Consistent marginals for the spin-½ Heisenberg dimerized J₁–J₂ chain with a staggered field along z

Each cell n ∈ ℤ has spins aₙ and bₙ of length ½ (ħ = 1), and

H = Σₙ [aₙ·bₙ + 1.5 bₙ·aₙ₊₁ + 0.5 (aₙ·aₙ₊₁ + bₙ·bₙ₊₁) + 0.25 aᶻₙ − 0.25 bᶻₙ].

Bound the ground-state energy per cell, e, by requiring a cluster's density matrix to look translation invariant.

Gaps and percentages come from the printed, rounded numbers, unless stated otherwise.

On the consecutive sites a₁, b₁, a₂, b₂, a₃ (written a₁…a₃), sharing each term equally among its copies gives

K = (1/2) (a₁·b₁ + a₂·b₂ + b₁·b₂) + (3/4) (b₁·a₂ + b₂·a₃) + (1/4) (a₁·a₂ + a₂·a₃) + (1/12) (aᶻ₁ + aᶻ₂ + aᶻ₃) − (1/8) (bᶻ₁ + bᶻ₂),

whose translates add up to H. The lowest sectors of K begin at −0.499 for total Sᶻ = −3/2 (5 states), −1.25511 for −½ (10) and −1.126 for ½ (10). So e ≥ −1.25511 (bounds are verified and rounded outwards). Averaged over translations, the true state has the same reduced density matrix (marginal) on a₁b₁a₂ and a₂b₂a₃, and minimizing ⟨K⟩ under that condition raises the bound to −1.17263. To see what matters, each row below requires one more operator to have the same mean on all its copies in the cluster. Each was picked for its gain and simplicity, from up to 13 tried at that step.

operator | copies' means in the previous optimal density matrix | e ≥ | part of the full gain so far | lost if only this row is dropped (from unrounded values)
aₙ·bₙ | −0.33, 0.001 | −1.20057 | 66% | 28%
aᶻₙ | −0.50, −0.16, −0.17 | −1.17628 | 96% | 32%
bₙ·aₙ₊₁ | −0.690, −0.698 | −1.17423 | 98% | 2%

The multipliers of these conditions add terms that cancel between translates. Rounded, they give the certificate

K′ = 0.25 a₁·b₁ + 0.75 a₂·b₂ + 1.25 b₁·a₂ + 0.25 b₂·a₃ + 0.25 a₁·a₂ + 0.25 a₂·a₃ + 0.5 b₁·b₂ + 0.25 aᶻ₂ − 0.125 bᶻ₁ − 0.125 bᶻ₂.

The lowest sectors of K′ begin at −1.177401 for total Sᶻ = −½, −1.176488 for ½ and −1.047 for 3/2. So e ≥ −1.17741. The last row's −1.17423 uses the multipliers before rounding, and the full −1.17263 uses all the conditions, in separate certificates.

On a₁…b₃, equal shares give −1.24744, and equal marginals on a₁…b₂ and a₂…b₃ give −1.17231.

operator | copies' means in the previous optimal density matrix | e ≥ | part of the full gain so far | lost if only this row is dropped (from unrounded values)
aᶻₙ | −0.49, −0.14, −0.14 | −1.21411 | 44% | 33%
bᶻₙ | 0.15, 0.17, 0.49 | −1.17598 | 95% | 33%
aₙ·bₙ | −0.099, −0.042, −0.099 | −1.17234 | 99.96% | 5%

Rounded, the multipliers of these conditions give

K″ = 0.25 a₁·b₁ + 0.5 a₂·b₂ + 0.25 a₃·b₃ + 0.75 b₁·a₂ + 0.75 b₂·a₃ + 0.25 a₁·a₂ + 0.25 a₂·a₃ + 0.25 b₁·b₂ + 0.25 b₂·b₃ + 0.25 aᶻ₂ − 0.25 bᶻ₂.

The sectors of K″ begin at −1.17324 for total Sᶻ = 0, −1.172 for ±1, −0.494 for ±2 and 0.875 for ±3. So e ≥ −1.17324. The last row's −1.17234 uses the multipliers before rounding, and the full −1.17231 uses all the conditions, in separate certificates.

Matrix-product states of bond dimension χ give e ≤ −1.1695 (χ = 2), −1.171655 (χ = 4) and −1.171743 (χ = 8 to 32). The best product state found has −0.625000, so the correlation energy is about 0.546743. The table's three lower bounds impose no condition, equal means for the terms of H, and equal marginals. The gap from the third to −1.171743 is given relative to the correlation energy.

best cluster tried of each length | states | no condition | terms of H | marginals | gap | time
a₁…b₂ | 16 | −1.263 | −1.182 | −1.182 | 1.9% | 0.03 s
a₁…a₃ | 32 | −1.25511 | −1.1731 | −1.17263 | 0.16% | 0.04 s
a₁…b₃ | 64 | −1.24744 | −1.17233 | −1.17231 | 0.10% | 0.04 s
a₁…a₄ | 128 | −1.228 | −1.17188 | −1.171768 | 0.0046% | 0.1 s
a₁…b₄ | 256 | −1.236 | −1.171823 | −1.171763 | 0.0037% | 0.2 s
a₁…a₅ | 512 | −1.214 | −1.171789 | −1.171747 | 0.00073% | 2 s

Hence −1.171747 ≤ e ≤ −1.171743. The lower bound comes from the marginals on a₁…a₅, by a separate certificate that is not printed.

uncertified mean | optimum on 5 spins | on 9 | trial state
aₙ·bₙ | −0.066 | −0.060 | −0.060
bₙ·aₙ₊₁ | −0.705 | −0.710 | −0.710
aₙ·aₙ₊₁ | 0.044 | 0.043 | 0.043
bₙ·bₙ₊₁ | 0.042 | 0.043 | 0.043
aᶻₙ | −0.184 | −0.180 | −0.180
bᶻₙ | 0.184 | 0.180 | 0.180

The optimum has entropy 0.91 bits on a₁…a₃ but 0.95 on a₁b₁a₂, a drop that no translation-invariant state can have. On a₁…a₅ the drop is 0.034 bits.

With coefficient g on O = −aᶻₙ + bᶻₙ, equal marginals within a₁…b₄ and freshly optimized trial states with χ ≤ 16 give:

g | e ≥ | e ≤ | product state | gap | ⟨O⟩ at the optimum | in the trial state
−0.125 | −1.137011 | −1.136999 | −0.505208 | 0.0019% | 0.190 | 0.190
−0.25 | −1.171763 | −1.171743 | −0.625000 | 0.0037% | 0.361 | 0.361
−0.375 | −1.225925 | −1.225875 | −0.750000 | 0.011% | 0.500 | 0.499
−0.5 | −1.295216 | −1.295138 | −0.875000 | 0.019% | 0.604 | 0.604
−0.75 | −1.464513 | −1.464446 | −1.125000 | 0.020% | 0.737 | 0.737